First stop band for sound in a laminate of four layers

Longitudinal waves cross an infinite laminate of period 1, obeying −(p u′)′ = λ w u with λ = (2πν)². Its layers have thicknesses d = 0.1, 0.4, 0.2 and 0.3, moduli p = 1, 4, 5 and 1, and densities w = 5, 2, 3 and 8. Bound the frequencies ν₁ and ν₂ at the edges of the first gap.

Bounds are rounded outwards (lower ones down, upper ones up). Percentages come from the printed numbers, and those after “at least” are rounded down.

The edges are the two lowest antiperiodic eigenvalues λⱼ = 1/xⱼ, and by Hadamard's theorem the period's transfer matrix has (2 + tr T)/4 = Π(1 − λxⱼ). A layer with r = d/p, m = wd and φ² = λrm multiplies (u, pu′) by [[cos φ, r sin φ/φ], [−λm sin φ/φ, cos φ]]. The running product T is a power series with exact rational coefficients, shown here cut short and rounded:

through layer | r | m | T₁₁ | T₁₂ | T₂₁ | T₂₂
1 | 0.1 | 0.5 | 1 − 0.025λ + 0.00010417λ² | 0.1 − 0.00083333λ | −0.5λ + 0.0041667λ² | 1 − 0.025λ + 0.00010417λ²
2 | 0.1 | 0.8 | 1 − 0.115λ + 0.0024542λ² | 0.2 − 0.0086667λ | −1.3λ + 0.054833λ² | 1 − 0.145λ + 0.0031042λ²
3 | 0.04 | 0.6 | 1 − 0.179λ + 0.0062595λ² | 0.24 − 0.017027λ | −1.9λ + 0.14183λ² | 1 − 0.277λ + 0.010548λ²
4 | 0.3 | 2.4 | 1 − 1.109λ + 0.20325λ² | 0.54 − 0.22253λ | −4.3λ + 1.5434λ² | 1 − 1.213λ + 0.24185λ²

The full, unrounded product has
(2 + tr T)/4 ≈ 1 − 0.5805 λ + 0.1112754 λ² − 0.008492111 λ³ + 0.0003465989 λ⁴ − 8.793773×10⁻⁶ λ⁵ + …

The xⱼ are the Green's operator's eigenvalues, all positive, and Newton's identities give its traces sₙ = Σ xⱼⁿ:
s₁ = Σr Σm/4 = 0.54×4.3/4 = 0.5805
s₂ ≈ 0.5805 s₁ − 0.1112754 × 2 ≈ 0.1144295
s₃ ≈ 0.5805 s₂ − 0.1112754 s₁ + 0.008492111 × 3 ≈ 0.02730729
s₄ ≈ 0.5805 s₃ − 0.1112754 s₂ + 0.008492111 s₁ − 0.0003465989 × 4 ≈ 0.006661968
s₅ ≈ 0.5805 s₄ − 0.1112754 s₃ + 0.008492111 s₂ − 0.0003465989 s₁ + 8.793773×10⁻⁶ × 5 ≈ 0.001643159

Since x₁ ≤ s₁, ν₁ ≥ 0.208 (Lyapunov, Krein). The ratio sₙ/sₙ₋₁ bounds x₁ from below, being a weighted mean of the xⱼ. Likewise the roots of (s₃ − xs₂)(s₅ − xs₄) = (s₄ − xs₃)² are Ritz values, and bound x₁ and x₂ from below. From these s₂ to s₅, x² − 0.366975x + 0.0293553 ≈ 0, so x₁ ≥ 0.24915 and x₂ ≥ 0.117. Each leaves less of s₅ for the other: x₁⁵ + x₂⁵ ≤ s₅, with x₂ ≤ x₁, gives x₁ ≤ 0.27668 and x₂ ≤ 0.233. The exact traces confirm all four. Without rounding, in terms of ν = 1/(2π√x), and ending at other traces, against a true gap of about 0.03583 (uncertified, from the roots of 2 + tr T):

last trace | ν₁ | ν₂ | share of the gap proved
1 | ≥ 0.208 | ≥ 0.295 | none
2 | [0.273, 0.359] | ≥ 0.325 | none
3 | [0.290, 0.326] | ≥ 0.325 | none
4 | [0.297, 0.322] | [0.327, 1.014] | 14.0%
5 | [0.302, 0.319] | [0.329, 0.464] | 27.9%
6 | [0.3086, 0.3137] | [0.338, 0.361] | 67.8%
7 | [0.31077, 0.31140] | [0.3452, 0.3484] | 94.3%
8 | [0.311027, 0.311090] | [0.34667, 0.34707] | 99.3%
9 | [0.3110524, 0.3110586] | [0.346860, 0.346910] | 99.9%

Nine traces take 13 ms and forbid 0.3110586 < ν < 0.346860, a band 11% as wide as its central frequency. By their upper bounds, the two edges supply at least 45% and 36% of s₁, and 65% and 34% of s₃. The travel time is Σ√(rm) ≈ 0.224 + 0.283 + 0.155 + 0.849, so Bragg's condition gives ν ≈ 0.331, inside the gap.